The hyperfine ground state of an organic radical with 22 nuclei

A spin 1/2, S₁, has H = Σ A S₁·I (model values, MHz) with 4 × ¹H (I = 1/2, A = 15), 6 × ²H (I = 1, A = 8), 2 × ¹⁴N (I = 1, A = 6), 4 × ¹H (I = 1/2, A = 2) and 6 × ¹H (I = 1/2, A = −30). Bound the lowest energy E₀.

Bounds are rounded outwards (lower ones down, upper ones up), term by term in the sums for δ. Errors come from the printed bounds.

E₀ is at least the sum of the minima of H's parts, and for spins a ≤ b a dot product lies between −a(b+1) and ab. Nucleus by nucleus, E₀ ≥ −4×15×(1/2)×(1/2 + 1) − 6×8×(1/2)×(1 + 1) − 2×6×(1/2)×(1 + 1) − 4×2×(1/2)×(1/2 + 1) − 6×30×(1/2)×(1/2) = −156.

Call the groups' total spins S₂ to S₆. A star of bonds has no sign problem, so by Perron–Frobenius the ground state has each at its largest size, K = 4×1/2 = 2 for S₂, 6×1 = 6 for S₃, 2×1 = 2 for S₄, 4×1/2 = 2 for S₅ and 6×1/2 = 3 for S₆. Lieb–Mattis gives its total spin, S = |2 + 6 + 2 + 2 − 3 − 1/2| = 17/2. The collinear state gives E₀ ≤ −(1/2)×(15×2 + 8×6 + 6×2 + 2×2 + 30×3) = −92, and group by group E₀ ≥ −15×(1/2)×(2 + 1) − 8×(1/2)×(6 + 1) − 6×(1/2)×(2 + 1) − 2×(1/2)×(2 + 1) − 30×(1/2)×3 = −107.5.

Slice the couplings into nested layers, each with one coupling to a sum of spins S(…):
  7 S₁·S₂ ≥ −7×(1/2)×(2 + 1) = −10.5
  2 S₁·S(2,3) ≥ −2×(1/2)×(8 + 1) = −9
  4 S₁·S(2,3,4) ≥ −4×(1/2)×(10 + 1) = −22
  2 S₁·S(2,3,4,5) ≥ −2×(1/2)×(12 + 1) = −13
  −30 S₁·S₆ ≥ −30×(1/2)×3 = −45
So E₀ ≥ −99.5.

The negative couplings give at least −45, and the positive ones can be treated better. For spin 1/2 and A > 0 the ground state has every group up and the central spin down, mixed with single flip-flops. Its energy is −ΣAK/2 − δ, where the secular equation reads δ = Σ A²K/(2ΣAK + 2δ − A). Here 2ΣAK = 188 and A²K = 15²×2 = 450, 8²×6 = 384, 6²×2 = 72, 2²×2 = 8. The right side falls with δ, so upper and lower bounds alternate, starting from half the largest A:
  δ ≤ 7.5 gives δ ≥ 450/188 + 384/195 + 72/197 + 8/201 ≥ 2.393 + 1.969 + 0.365 + 0.039 = 4.766
  δ ≥ 4.766 gives δ ≤ 450/182.532 + 384/189.532 + 72/191.532 + 8/195.532 ≤ 2.466 + 2.027 + 0.376 + 0.041 = 4.91
  δ ≤ 4.91 gives δ ≥ 450/182.82 + 384/189.82 + 72/191.82 + 8/195.82 ≥ 2.4614 + 2.0229 + 0.3753 + 0.0408 = 4.9004
  δ ≥ 4.9004 gives δ ≤ 450/182.8008 + 384/189.8008 + 72/191.8008 + 8/195.8008 ≤ 2.4617 + 2.0232 + 0.3754 + 0.0409 = 4.9012
So E₀ ≥ −45 − (188/4 + 4.9012) = −96.9012.

From above, couple spins of sizes a and b to c (a ⊗ b → c), step by step. In a coupled state Sᵢ acts as gᵢS(X) (projection theorem), with g = 1 at first. Joining X to Y adds the energy G times the product S(X)·S(Y), where G = Σ A gᵢgⱼ over the bonds between them:
  Align S(1,6) to 7/2: g = 1/7 for spin 1/2 and 6/7 for spin 3, inner bonds −30×1.5 = −45.
  Align S(2,3,4) to 10: g = 1/5 for spin 2 and 3/5 for spin 6.
  S(1,6) with S(2,3,4), 7/2 ⊗ 10 → 13/2: product (48.75 − 15.75 − 110)/2 = −38.5, G = 15×(1/7)×(1/5) + 8×(1/7)×(3/5) + 6×(1/7)×(1/5) = 9/7, energy −49.5; g scales by (15.75 − 38.5)/48.75 = −7/15 and 22/15.
  S(1,2,3,4,6) with S₅, 13/2 ⊗ 2 → 17/2: product (80.75 − 48.75 − 6)/2 = 13, G = 2×(−1/15) = −2/15, energy −26/15.
So E₀ ≤ −45 − 49.5 − 26/15 = −2887/30, with S = 17/2.

Diagonalizing 479 states certifies −96.712 ≤ E₀ ≤ −96.711 MHz. Measured from the upper end, and relative to the 4.711 that it gains below the collinear state, the errors are 1259% for nuclei, 229% for groups, 59% for layers, 4.0% for δ and 10% for the coupled state. At total Sᶻ = 17/2, ⟨Sᶻ⟩ ≈ −0.437 for S₁, 1.856 for S₂, 5.779 for S₃, 1.949 for S₄, 1.991 for S₅ and −2.639 for S₆, which add up to it apart from rounding.